Bounds on LiH₃⁴⁺ (triangle with a long tail, R = 1.5 bohr) carried over from other molecules

Two electrons move in the continuum around fixed nuclei: H(1), H(2) and H(3) form an equilateral triangle of side R, and Li is a distance 2R beyond H(3), on the line from the triangle's centre, where R = 1.5. In atomic units Ĥ = h₁ + h₂ + 1/r₁₂, with h = −∇²/2 − 1/r_H(1) − 1/r_H(2) − 1/r_H(3) − 3/r_Li. Energies omit the nuclear repulsion, 3·1/1.5 + 3/3 + 2·3/4.364 ≈ 4.375. The point group is C2v, with H(1) at (0, 0.75, −2.37), H(2) at (0, −0.75, −2.37), H(3) at (0, 0, −1.07) and Li at (0, 0, 1.93). How well do certified results for other charges and sizes bound the energy E of its lowest singlet and triplet, with no new integral?

Bounds are rounded outwards (lower ones down, upper ones up), with L/κ and its weighted sum rounded down and the cost of missing charge up. Percentages come from the printed numbers.

Let another molecule have the certified lower bound L, and fit on some of these centres when enlarged κ times. Scaling gives κT − ΣZ/r + 1/r₁₂ ≥ L/κ with its charges Z, where T is the kinetic energy. Averaging over equivalent placings shares those charges out. From a library of solved molecules of comparable charge and size, a linear program picks some, with weights w that use no more repulsion than Ĥ has (Σw ≤ 1), and leave a share t = 1 − Σwκ ≥ 0 of T. If charges totalling z are missing once w is rounded down, they and tT are bounded like a hydrogenic atom, which costs z²/t for singlets and 5z²/(8t) for triplets. Then E is at least Σ wL/κ less that cost. Each row names a molecule, its charges and the centres that it is put on, and κ is the first two centres' distance here over that in the molecule (rounded up if irrational). The linear program is run with molecules of up to two, three and then four centres, and a run is left out if it closes under a tenth of the remaining gap to the direct upper bound below.

singlets of diatomics | L | κ | Z at H(1) | Z at H(3) | Z at Li | L/κ | w
Li₂⁴⁺ (3, 3) on H(1), H(2) | −10.670 | 1.5/3 = 0.5 | 3 | 0 | 0 | −21.340 | 0.157
Be₂⁶⁺ (4, 4) on H(1), Li | −18.805 | 4.363969/2.5 ≈ 1.74559 | 2 | 0 | 4 | −10.773 | 0.159
BLi⁶⁺ (5, 3) on Li, H(1) | −24.434 | 4.363969/2.5 ≈ 1.74559 | 1.5 | 0 | 5 | −13.998 | 0.138
BLi⁶⁺ (5, 3) on Li, H(3) | −24.434 | 3/2.5 = 1.2 | 0 | 3 | 5 | −20.362 | 0.333
weighted sum |  | 0.99654023 | 0.996 | 0.999 | 2.991 | −13.7756 | 0.787

With z = 2·0.004 + 0.001 + 0.009 and t = 0.00345977, E ≥ −13.7756 − 0.0937 = −13.8693.

singlets of up to four centres | L | κ | Z at H(1) | Z at H(3) | Z at Li | L/κ | w
BeH₃⁵⁺ (1, 1, 1, 4) on H(1), H(2), H(3), Li | −15.559 | 1.5/1.25 = 1.2 | 1 | 1 | 4 | −12.966 | 0.5
LiHeH₂⁵⁺ (1, 1, 2, 3) on H(1), H(2), H(3), Li | −10.313 | 1.5/1.25 = 1.2 | 1 | 2 | 3 | −8.595 | 1/6
LiHe₂H⁶⁺ (2, 2, 1, 3) on H(1), H(2), H(3), Li | −11.446 | 1.5/1.25 = 1.2 | 2 | 1 | 3 | −9.539 | 1/6
weighted sum |  | 1 | 1 | 1 | 3 | −9.5054 | 5/6

No charge is missing, so E ≥ −9.5054. From above, the library's best singlet trial function for this shape, that of BeH₃⁵⁺ (1, 1, 1, 4) on H(1), H(2), H(3), Li, with κ = 1.2, has T ≤ 13.648, 1/r₁₂ ≤ 2.190 and Σ1/r ≥ 0.551 at H(1)/H(2), 0.802 at H(3) and 7.372 at Li, so E ≤ 13.648/1.2² + (2.190 − 2·0.551 − 0.802 − 3·7.372)/1.2 ≤ −8.713.

triplets of diatomics | L | κ | Z at H(1) | Z at H(3) | Z at Li | L/κ | w
Li₂⁴⁺ (3, 3) on H(1), H(2) | −11.508 | 1.5/2 = 0.75 | 3 | 0 | 0 | −15.344 | 0.055
BeLi⁵⁺ (4, 3) on H(1), H(2) | −15.518 | 1.5/2 = 0.75 | 3.5 | 0 | 0 | −20.691 | 0.123
BLi⁶⁺ (5, 3) on Li, H(1) | −19.815 | 4.363969/2.5 ≈ 1.74559 | 1.5 | 0 | 5 | −11.352 | 0.266
BLi⁶⁺ (5, 3) on Li, H(3) | −19.815 | 3/2.5 = 1.2 | 0 | 3 | 5 | −16.513 | 0.333
weighted sum |  | 0.99742694 | 0.9945 | 0.999 | 2.995 | −11.9074 | 0.777

With z = 2·0.0055 + 0.001 + 0.005 and t = 0.00257306, E ≥ −11.9074 − 0.0702 = −11.9776.

triplets of up to four centres | L | κ | Z at H(1) | Z at H(3) | Z at Li | L/κ | w
BeH₃⁵⁺ (1, 1, 1, 4) on H(1), H(2), H(3), Li | −12.198 | 1.5/1.25 = 1.2 | 1 | 1 | 4 | −10.165 | 0.5
LiHeH₂⁵⁺ (1, 1, 2, 3) on H(1), H(2), H(3), Li | −10.301 | 1.5/1.25 = 1.2 | 1 | 2 | 3 | −8.585 | 1/6
LiHe₂H⁶⁺ (2, 2, 1, 3) on H(1), H(2), H(3), Li | −11.446 | 1.5/1.25 = 1.2 | 2 | 1 | 3 | −9.539 | 1/6
weighted sum |  | 1 | 1 | 1 | 3 | −8.1032 | 5/6

No charge is missing, so E ≥ −8.1032. From above, the library's best triplet trial function for this shape, that of BeH₃⁵⁺ (1, 1, 1, 4) on H(1), H(2), H(3), Li, with κ = 1.2, has T ≤ 9.023, 1/r₁₂ ≤ 0.359 and Σ1/r ≥ 1.249 at H(1)/H(2), 1.632 at H(3) and 4.361 at Li, so E ≤ 9.023/1.2² + (0.359 − 2·1.249 − 1.632 − 3·4.361)/1.2 ≤ −7.779.

Solving this system directly shows the losses. In brackets is each bound's distance from the direct upper bound, relative to the ionization energy (the ion's ground energy, from a separate trial function, less this level's upper bound: −5.293 + 8.868 = 3.575 for ¹A₁, −5.293 + 7.867 = 2.574 for ³A₁):

spin | direct enclosure | direct, without electron repulsion | carried lower bounds | carried upper bound
singlet | [−8.8682073, −8.8681889] | −10.592 (48%) | −13.8693 (140%), −9.5054 (18%) | −8.713 (4.3%)
triplet | [−7.8676823, −7.8676406] | −8.160 (11%) | −11.9776 (160%), −8.1032 (9.2%) | −7.779 (3.4%)

The carried bounds alone put the triplet at least 0.6098 above the singlet.